Lowest level of a hexomino with free and hard walls

· A B C
D E · ·
F · · ·

In the union of these 6 unit squares, a particle has the energy ∫|∇ψ|² + ∮αψ², so that ∂ψ/∂n + αψ = 0 on the boundary. Here α = ∞ (hard, ψ = 0) along the right of F, the bottom of F and the bottom of E; and α = 0 (free, or Neumann) on every other wall. Bound the lowest eigenvalue λ, in the continuum. How does λ respond to a change of one wall?

Bounds are rounded outwards (lower ones down, upper ones up). Gaps come from the printed bounds.

Along a straight run of squares, the energy per unit probability is at least the lowest level of an interval with the same length and end coefficients.

direction | runs | length | α at the ends | level ≥
along x | ABC | 3 | 0, 0 | 0
along x | DE | 2 | 0, 0 | 0
along x | F | 1 | 0, ∞ | 2.467
along y | AE, DF | 2 | 0, ∞ | 0.616
along y | B, C | 1 | 0, 0 | 0

No square's two runs are cheaper than B's, so slicing gives only λ ≥ 0.

From above, try a piecewise bilinear ψ with these corner values:

 · 11 13 18 20
 2  6 10 18 20
 2  0  0  ·  ·
 0  0  ·  ·  ·

Summed over A to F, ∫|∇ψ|² = (154 + 276 + 24 + 96 + 424 + 16)/6 = 165 and ∫ψ² = (3676 + 7968 + 13008 + 264 + 784 + 16)/36 = 2143/3. So λ ≤ 495/2143 ≤ 0.2310.

Hersch's method gives each shared edge its own number p, and adds p∫ψ² over that edge to the energy on one side and −p∫ψ² on the other, which changes nothing in total. Each square then separates into intervals with these Robin coefficients at their ends (α at walls), and λ is at least the lowest square's level. The table gives each interval's two coefficients and its ground state, with rounded constants and coordinates measured within the square, and adds up the exact levels, each rounded down.

square | x ends: ground state | y ends: ground state | level ≥
A | (0, −0.51): cosh(0.781x) | (1.11, 0): cos(0.893(1−y)) | −0.610 + 0.797 = 0.187
B | (0.51, −0.2): cos(0.434x − 0.87) | (0, 0): 1 | 0.188
C | (0.2, 0): cos(0.433(1−x)) | (0, 0): 1 | 0.187
D | (0, −0.67): cosh(0.922x) | (1.66, 0): cos(1.02(1−y)) | −0.850 + 1.040 = 0.190
E | (0.67, 0): cos(0.737(1−x)) | (∞, −1.11): sinh(0.581y) | 0.543 − 0.338 = 0.205
F | (0, ∞): cos(πx/2) | (∞, −1.66): sinh(1.50y) | 2.467 − 2.261 = 0.206

Hence λ ≥ 0.187, set by A and C. Subdividing tightens this. Each row below uses the optimal p on its grid for the lower bound, and Rayleigh–Ritz with piecewise biquadratic functions for the upper one. Graded parts grow as 1:3:5:… from both ends.

parts per side | numbers p | functions | lower | upper | gap/upper | time
1 | 5 | 32 | 0.188 | 0.208 | 9.6% | 6 ms
2 equal | 34 | 112 | 0.1953 | 0.2043 | 4.4% | 10 ms
4 graded | 164 | 416 | 0.2003 | 0.2030 | 1.3% | 20 ms
8 graded | 712 | 1600 | 0.20195 | 0.20268 | 0.36% | 70 ms
16 graded | 2960 | 6272 | 0.20244 | 0.20264 | 0.099% | 0.3 s

With a single wall changed, the same two methods give these enclosures of λ, for seven of the ten walls.

wall | α | lower | upper
bottom of F | ∞ → 0 | 0.2017 | 0.2021
right of F | ∞ → 0 | 0.2000 | 0.2009
bottom of E | ∞ → 0 | 0.1315 | 0.1354
bottom of BC | 0 → ∞ | 1.414 | 1.441
left of A | 0 → ∞ | 0.3277 | 0.3283
top of D | 0 → ∞ | 0.2342 | 0.2382
left of DF | 0 → ∞ | 0.2093 | 0.2097